The quadrupole moment Θ_xx of H₂BO⁻ from energy bounds alone

H₂BO⁻ is planar (yz), with B–O in that order along the twofold axis z. It has B–H = 1.28 Å, B–O = 1.28 Å and ∠HBO = 124°. Ĥ is the Coulomb Hamiltonian of 10 electrons (6 more are frozen) in 9 orbitals: 4a₁² 1b₂² 5a₁² 1b₁² 2b₂² of Hartree–Fock (RHF) in aug-cc-pVDZ, and the 4 virtual combinations closest to the STO-3G space. Its rounded integrals define a finite-basis problem, not the continuum one. Energies are in mEh, with totals counted from E(RHF) = −100.743 Eh. The Fock levels are 4a₁ −404 (39% on H), 1b₂ −292 (38% on O), 5a₁ −289 (64% on O), 1b₁ −202 (76% on O), 2b₂ −127 (53% on O), 2b₁ 555 (76% on B), 6a₁ 810 (54% on B), 3b₂ 916 (61% on B) and 7a₁ 1101 (66% on B). Percentages are uncertified weights of orbitals on sets of like atoms and, below, of vectors in excitations i → a of the RHF determinant (only the largest are listed).

ψ is the lowest of 1408 ¹A₁ states (in C₂v), and A is the quadrupole moment Θ_xx, ½Σq(3x² − r²) over all charges q, about the centre of nuclear charge (in ea₀²). Operators are projected on these states. Enclose ⟨A⟩ in ψ from the concavity of the lowest energy of Ĥ + λA, using a sharp floor under the second level and these trial states, found anew at each λ in fixed orbitals: configuration interaction with at most a given number of unpaired electrons, the seniority. Bounds are rounded outwards. Widths are taken from the printed bounds; other table entries, intermediate steps and diagnostics use unrounded values.

As exceptions, the worked example's bounds on ⟨A⟩, its δ, each λ* and ratios quoted in the text come from the printed numbers. The Ritz bound U is rounded up, and Temple's L down.

Shell by shell, RHF gives −16.078 (nuclei and frozen electrons) + 2×2.723 (4a₁) + 2×2.352 (1b₂) + 2×2.308 (5a₁) − 2×0.689 (1b₁) + 2×3.417 (2b₂) ≈ 4.14. A's spectrum lies between A₋ = −13.8 and A₊ = 17.3. With ψ as a trial state, the lowest ¹A₁ level of Ĥ + λ(A − 4.1) obeys E₀(λ) ≤ E₀(0) + λ(⟨A⟩ − 4.1). So ⟨A⟩ is enclosed by a Ritz bound U ≥ E₀(0) and Temple's L = E − σ²/(β − E) ≤ E₀(±λ), where E and σ are a trial state's mean energy and spread. β is the second level (at λ = 0, 82% 1b₁ → 2b₁) rounded down, and is proved by an untimed Cholesky factorization after lifting the lowest state. λ is in mEh per ea₀².

Seniority 2 (476 functions) has U = −32.5. At λ = 50, L = −92.11 − 244.44²/(290 + 92.11) ≈ −248.5, so ⟨A⟩ ≥ 4.1 + (−248.5 + 32.5)/50 ≈ −0.3. At λ = −100, L = −209.89 − 238.88²/(90 + 209.89) ≈ −400.2, so ⟨A⟩ ≤ 4.1 + (−32.5 + 400.2)/100 ≈ 7.8.
λ | E | σ | β | L | ⟨A⟩
−200 | −583.9 | 474 | −446 | −2210.4 | ≤ 15.0
−100 | −209.9 | 239 | 90 | −400.2 | ≤ 7.8
−50 | −81.4 | 231 | 271 | −232.8 | ≤ 8.2
−20 | −40.0 | 248 | 341 | −201.0 | ≤ 12.6
0 | −32.5 | 254 | 369 | −193.7 | –
10 | −35.5 | 255 | 376 | −193.5 | ≥ −12.0
20 | −43.0 | 254 | 380 | −195.3 | ≥ −4.1
50 | −92.1 | 244 | 290 | −248.5 | ≥ −0.3
100 | −248.8 | 260 | −159 | −1003.8 | ≥ −5.7
200 | −1217.8 | 388 | −939 | −1757.2 | ≥ −4.6

Summed over excited states, the uncertified curvature −E₀″(0) is χ = 2×0.726²/438 (82% 1b₁ → 2b₁) + 2×1.49²/770 (53% 5a₁ → 6a₁) + 2×3.33²/883 (37% 4a₁ → 6a₁) + 2×1.49²/1065 (58% 5a₁ → 7a₁) + … ≈ 0.0404. If the uncertainty δ = U − L(0) = 161.2 and χ stayed constant, ±λ would give a width of 2δ/λ + χλ, which is least, 7.2, at λ* = √(322.4/0.0404) ≈ 89. Of the actual 8.1, rounding aside, about 50% comes from the errors of L, 36% from curvature and the rest from the error of U.

For each trial space, trying round λ in a range set by λ*, the excitation gap and A's spread, and with the width in units of 0.161, the distance from RHF's 4.142 to the uncertified true 3.981:
trial | dimension | ms each | δ | λ* | best λ tried | lower | upper | width
RHF | 1 | <0.1 | 310 | 120 | ±50 | −8 | 17 | 160
seniority 0 | 126 | 1 | 180 | 94 | ±50 | −4 | 12 | 99
seniority 2 | 476 | 17 | 160 | 89 | 50, −100 | −0.3 | 7.8 | 50
seniority 4 | 1036 | 140 | 4.9 | 16 | ±20 | 3.3 | 4.8 | 9.3
seniority 6 | 1366 | 320 | 0.99 | 7.0 | 5, −10 | 3.67 | 4.28 | 3.8

From seniority 2 to seniority 6, δ shrinks 160-fold and the width 13-fold. Every interval contains the RHF value, 4.142, so the direction of the correlation shift is not decided. ⟨A⟩ is positive, as seniority 4 is the first to prove. Of the uncertified shift, −0.161, changes of occupation (chiefly 5a₁ −0.015, 1b₁ −0.038, 2b₁ +0.040, 6a₁ +0.022 and 3b₂ +0.020) supply −0.005. The other −0.156 is off-diagonal, A_pq times the density matrix, with its largest terms from 1b₁–2b₁ (2×0.685×(−0.0574) ≈ −0.079), 1b₂–3b₂ (2×1.49×(−0.0122) ≈ −0.036) and 4a₁–6a₁ (2×1.95×(−0.00834) ≈ −0.033).

Varying B–H, with new orbitals but λ kept near its best value above, seniority 6 gives:
B–H | RHF value | β − U | δ | λ | lower | upper
1.10 Å | 3.48 | 446 | 0.70 | ±10 | 3.14 | 3.56
1.28 Å | 4.14 | 438 | 0.99 | 5, −10 | 3.67 | 4.28
1.50 Å | 5.13 | 421 | 1.1 | ±5 | 4.49 | 5.26
1.70 Å | 6.18 | 397 | 1.3 | ±5 | 5.29 | 6.29
2.00 Å | 7.98 | 304 | 2.1 | ±5 | 6.3 | 8.1

So ⟨A⟩ rises at each step from 1.10 Å to 2.00 Å.